An electron in a plane with charges 2 and −1 at a separation of 0.4: finding a lower bound with a short, complete proof

An electron moves in the xz plane around two fixed point charges on the z axis: A, of charge 2, at z = −0.2, and B, of charge −1, at z = 0.2. Its distances are a from A and b from B. E is the ground-state energy. In atomic units, without the constant Coulomb energy between A and B,
  H = −∇²/2 + V, with V = 1/b − 2/a.
A large variational calculation gives E ≈ −5.41523 (computed), and the continuum starts at 0. The task is to prove a lower bound without a basis set.

Use the elliptic coordinates λ = 5(a + b)/2 and μ = 5(a − b)/2, and let p = λ² − μ², so that λ ≥ 1, −1 ≤ μ ≤ 1 and V = 15μ/p − 5λ/p. The lowest state is unique and has no nodes, so it is a function of λ and μ. With Δ = ∇²,
  |∇λ|² = 25(λ² − 1)/p, |∇μ|² = 25(1 − μ²)/p, ∇λ·∇μ = 0, Δλ = 25λ/p, Δμ = −25μ/p.

The local energy of φ = exp(−S) is
  W = Hφ/φ = V + ΔS/2 − |∇S|²/2.
For any state ψ of this form, integration by parts gives ⟨ψ|H − W|ψ⟩ = ∫|∇ψ − ψ∇φ/φ|²/2 ≥ 0, so E ≥ inf W (Barta's inequality). Here S must be finite inside the region. It may have cusps, but no kink across a line, which would add a delta function to W. To be checked by hand, the proof must be short, so allow at most 20 terms in the numerator of W minus a constant, as one fraction in λ and μ. Limits are for ε → 0⁺. Proved bounds are rounded outwards.

A beam search adds simple terms to S one at a time, within that limit, with constants sized from the variational calculation. At each step it keeps up to three forms of S, judged by their gap to the computed E and the length of the numerator, and in all it tries about 90. The steps below retrace the winning form, and show in hindsight that all but the last fall short of the final bound. Each new term is compared with others that are picked afterwards, from those that do clearly worse, or from the best few of those that are too long for the search.

Start with S = αλ + βμ, for which
  W = −25α²(λ² − 1)/(2p) − 25β²(1 − μ²)/(2p) + 5(5α − 2)λ/(2p) + 5(6 − 5β)μ/(2p).
A search over simple configurations finds a few that bound inf W from above.
  At λ = 1, μ = ε − 1 (at A), εW tends to C₁ = 25α/4 + 25β/4 − 10, which must not be negative.
  At λ = 1, μ = −0.5 (between A and B, 0.10 from A), W is W₁ = −25β²/2 + 50α/3 + 25β/3 − 50/3.
  At λ = 1/ε + 1, μ = 0 (far away, in the midplane), W tends to W₂ = −25α²/2.
So inf W ≤ W₁/3 + 2W₂/3 + 3C₁/4 = −25α²/3 − 25β²/6 + 1475α/144 + 1075β/144 − 235/18 = −20165/3072 − 25(96α − 59)²/27648 − 25(48β − 43)²/13824. Whatever the coefficients, that is at most −6.5.

Some candidates for a term γf, with all the coefficients optimized (computed):
  f | terms in the numerator | best γ | inf W
  1/λ | 9 | −0.071 | −6.26
  ln(λ) | 7 | 0.086 | −6.04
  ln(2 + λ² − μ²) | 22 | 0.086 | −6.55
  ln(2 − μ²) | 13 | −0.020 | −6.69
Another candidate within the limit, ln(2 + λ), does better at this step. But the winning form has f = ln(λ), for which Δf = 25/(λ²p), so that S = αλ + βμ + γ ln(λ) and
  W = −25γ(λ² − 1)/(2λ²p) + 25γ/(2p) − 25β²(1 − μ²)/(2p) + 5(5α − 2)λ/(2p) + 5(6 − 5β)μ/(2p) − 25(γ/λ + α)²(λ² − 1)/(2p).
A search over simple configurations finds a few that bound inf W from above.
  At λ = 1/ε + 1, μ = 1 (far away, on the axis, on the side of B), W tends to W₁ = −25α²/2.
  At λ = 1.5, μ = −2/3 (0.17 from A), W is W₂ = −225α²/26 − 150αγ/13 − 50β²/13 − 50γ²/13 + 135α/13 + 60β/13 + 40γ/13 − 126/13.
  At λ = 1.5, μ = −1 (on the axis, 0.10 from A), W is W₃ = −25α²/2 − 50αγ/3 − 50γ²/9 + 15α + 10β + 40γ/9 − 18.
  At λ = 1, μ = −2/3 (between A and B, 0.067 from A), W is W₄ = −25β²/2 + 45α/2 + 15β + 45γ/2 − 27.
So inf W ≤ W₁/8 + W₂/2 + 3W₃/16 + 3W₄/16 = −3425α²/416 − 925αγ/104 − 1775β²/416 − 925γ²/312 + 5085α/416 + 1455β/208 + 8225γ/1248 − 2763/208, which is concave. Whatever the coefficients, that is at most −5.87.

Some candidates for a term δf, with all the coefficients optimized (computed):
  f | terms in the numerator | best δ | inf W
  ln(2 − μ²) | 19 | −0.021 | −5.90
  μ² | 9 | 0.042 | −5.75
  λ/(3 + λ) | 19 | 0.54 | −5.89
  μ²/(0.5 + μ²) | 31 | −0.023 | −5.95
  λμ² | 14 | 0.020 | −5.89
  ln(5 + λ − μ) | 21 | 0.46 | −5.94
Another candidate within the limit, ln(2 − μ), does better at this step. But the winning form has f = μ², for which Δf = 50(1 − 2μ²)/p, so that S = αλ + βμ + γ ln(λ) + δμ² and
  W = −25γ(λ² − 1)/(2λ²p) + 25δ(1 − μ²)/p + 25γ/(2p) + 5(5α − 2)λ/(2p) + 5(6 − 5β)μ/(2p) − 25δμ²/p − 25(γ/λ + α)²(λ² − 1)/(2p) − 25(1 − μ²)(β + 2δμ)²/(2p).
A search over simple configurations finds a few that bound inf W from above.
  At λ = 1, μ = ε − 1 (at A), εW tends to C₁ = 25α/4 + 25β/4 + 25γ/4 − 25δ/2 − 10, which must not be negative.
  At λ = 1/ε + 1, μ = 1 (far away, on the axis, on the side of B), W tends to W₁ = −25α²/2.
  At λ = 1.5, μ = −1 (on the axis, 0.10 from A), W is W₂ = −25α²/2 − 50αγ/3 − 50γ²/9 + 15α + 10β + 40γ/9 − 20δ − 18.
  At λ = 1.2, μ = −2/3 (0.11 from A), W is W₃ = −2475α²/448 − 4125αγ/448 − 3125β²/448 + 3125βδ/168 − 6875γ²/1792 − 3125δ²/252 + 3375α/224 + 1875β/224 + 15625γ/1792 + 625δ/224 − 225/14.
  At λ = 1.2, μ = 0 (in the midplane), W is W₄ = −275α²/72 − 1375αγ/216 − 625β²/72 − 6875γ²/2592 + 125α/12 + 15625γ/2592 + 625δ/36 − 25/6.
So inf W ≤ 21W₁/100 + 3W₂/10 + 7W₃/25 + 21W₄/100 + 5C₁/21 = −1675α²/192 − 5135αγ/576 − 725β²/192 + 125βδ/24 − 22795γ²/6912 − 125δ²/36 + 8329α/672 + 4591β/672 + 315887γ/48384 − 1019δ/224 − 11051/840, which is concave. Whatever the coefficients, that is at most −5.65.

Some candidates for a term ηf, with all the coefficients optimized (computed):
  f | terms in the numerator | best η | inf W
  1/(3 − μ) | 29 | 3.1 | −5.60
  μ⁴ | 12 | −0.0047 | −5.69
  1/λ | 11 | 0.058 | −5.61
  μ³ | 11 | 0.017 | −5.65
  λ/(3 + λ) | 29 | 0.52 | −5.60
Another candidate within the limit, ln(2 + λ), does better at this step. But the winning form has f = 1/λ, for which Δf = 25(1/λ − 2/λ³)/p, so that S = αλ + βμ + γ ln(λ) + δμ² + η/λ and
  W = 25η(λ² − 1)/(λ³p) − 25γ(λ² − 1)/(2λ²p) − 25η/(2λp) + 25δ(1 − μ²)/p + 25γ/(2p) + 5(5α − 2)λ/(2p) + 5(6 − 5β)μ/(2p) − 25δμ²/p − 25(λ² − 1)(−η/λ² + γ/λ + α)²/(2p) − 25(1 − μ²)(β + 2δμ)²/(2p).
A search over simple configurations finds a few that bound inf W from above.
  At λ = 1 + ε, μ = −1 (at A), εW tends to C₁ = 25α/4 + 25β/4 + 25γ/4 − 25δ/2 − 25η/4 − 10, which must not be negative.
  At λ = 1/ε + 1, μ = 0.5 (far away, on the side of B), W tends to W₁ = −25α²/2.
  At λ = 1.5, μ = −1/3 (0.23 from A), W is W₂ = −1125α²/154 − 750αγ/77 + 500αη/77 − 400β²/77 + 1600βδ/231 − 250γ²/77 + 1000γη/231 − 1600δ²/693 − 1000η²/693 + 675α/77 + 150β/77 + 200γ/77 + 100δ/11 + 100η/231 − 450/77.
  At λ = 2, μ = −1 (on the axis, 0.20 from A), W is W₃ = −25α²/2 − 25αγ/2 + 25αη/4 − 25γ²/8 + 25γη/8 − 25η²/32 + 25α/3 + 25β/6 + 25γ/24 − 25δ/3 + 25η/24 − 25/3.
So inf W ≤ W₁/10 + 7W₂/10 + W₃/5 + 122C₁/165 = −195α²/22 − 205αγ/22 + 255αη/44 − 40β²/11 + 160βδ/33 − 255γ²/88 + 965γη/264 − 160δ²/99 − 3695η²/3168 + 410α/33 + 75β/11 + 585γ/88 − 50δ/11 − 1085η/264 − 434/33, which is concave. Whatever the coefficients, that is at most −5.57.

Some candidates for a term ζf, with all the coefficients optimized (computed):
  f | terms in the numerator | best ζ | inf W
  μ⁴ | 14 | −0.0047 | −5.550
  μ³ | 13 | 0.017 | −5.509
  ln(2 − μ²) | 27 | 0.013 | −5.569
The winning form has f = μ³, for which Δf = 75(2μ − 3μ³)/p, so that S = αλ + βμ + γ ln(λ) + δμ² + η/λ + ζμ³.
The optimum has α ≈ 0.664, β ≈ 0.978, γ ≈ 0.138, δ ≈ 0.0854, η ≈ 0.0571 and ζ ≈ 0.0166. To leave room to round the coefficients, aim for E ≥ −5.52. No short proof of that is found, so settle for E ≥ −5.54. The best bound proved along the way is E ≥ −5.52, with S = 83λ/125 + 122μ/125 + 69 ln(λ)/500 + 21μ²/250 + 7/(125λ) + 2μ³/125, but its proof is not short enough to check by hand.

Round the coefficients to fractions one at a time, optimizing the rest again. Repeat with larger denominators, and keep the shortest proof found. With S = 0.664λ + 0.976μ + 0.14 ln(λ) + 0.084μ² + 0.058/λ + 0.016μ³,
  p(V + 5.54) = 5.54λ² − 5λ + 15μ − 5.54μ²
  pΔS/2 = −1.45/λ³ + 1.75/λ² + 0.725/λ + 8.3λ + 2.1 − 11μ − 4.2μ² − 1.8μ³
  p|∇S|²/2 = 12.5(λ² − 1)(−0.058/λ² + 0.14/λ + 0.664)² + 12.5(1 − μ²)(0.976 + 0.168μ + 0.048μ²)²
The variables separate, as p(W + 5.54) = F + G with
  F = 0.04205/λ⁴ − 1.653/λ³ + 0.99015/λ² + 3.252/λ + 6.229 + 0.976λ + 0.0288λ²
  G = 2.1 + 4μ − 9.74μ² − 1.8μ³ − 12.5(1 − μ²)(0.976 + 0.168μ + 0.048μ²)²
Numerically, F is lowest near λ = 1.00, at 9.865, and G near μ = −0.92, at −9.849. As p > 0, it is enough to prove F ≥ 9.86 and G ≥ −9.86.
Clearing the denominators of F,
  N = 20000λ⁴(F − 9.86) = 841 − 33060λ + 19803λ² + 65040λ³ − 72620λ⁴ + 19520λ⁵ + 576λ⁶
Put λ = 1 + w, with w ≥ 0. Then
  N = 100 + 12242w − 16957w² − 18720w³ + 33620w⁴ + 22976w⁵ + 576w⁶
Rounding each coefficient down gives N ≥ 10Q, where
  Q = 10 + 1200w − 1700w² − 1900w³ + 3300w⁴ + 2200w⁵ + 57w⁶
    Its terms come closest to cancelling near w = 0.58, so try simple squares, including some that are small there, and choose among them by linear programming:
    = 700w²(1 − 2w)² + 80w(3 − 5w)² + 200w(1 − 3w²)² + 10 + 280w + 100w³ + 500w⁴ + 400w⁵ + 57w⁶
Clearing the denominators of G,
  M = 1250(9.86 + G) = 66 − 124μ + 804μ² + 2622μ³ + 1869μ⁴ + 252μ⁵ + 36μ⁶
Put μ = 1 − 2v, with 0 ≤ v ≤ 1. Then
  M = 5525 − 36604v + 91776v² − 106704v³ + 58704v⁴ − 14976v⁵ + 2304v⁶ = 20(1 − 3v + 2v²)²(1 − v)(200 + 42v + 15v²) + 61(10 − 31v + 22v²)²/4 + 17v³(4 − 5v²)²/2 + v(1 − v)²(22 + 24v + 228v² + 5678v³ + 1975v⁴)/2 + 3v²/4 + v⁵/2
In the final forms, every term is a product of squares and of factors that are nonnegative in the allowed ranges, so W ≥ −5.54 everywhere, and E ≥ −5.54.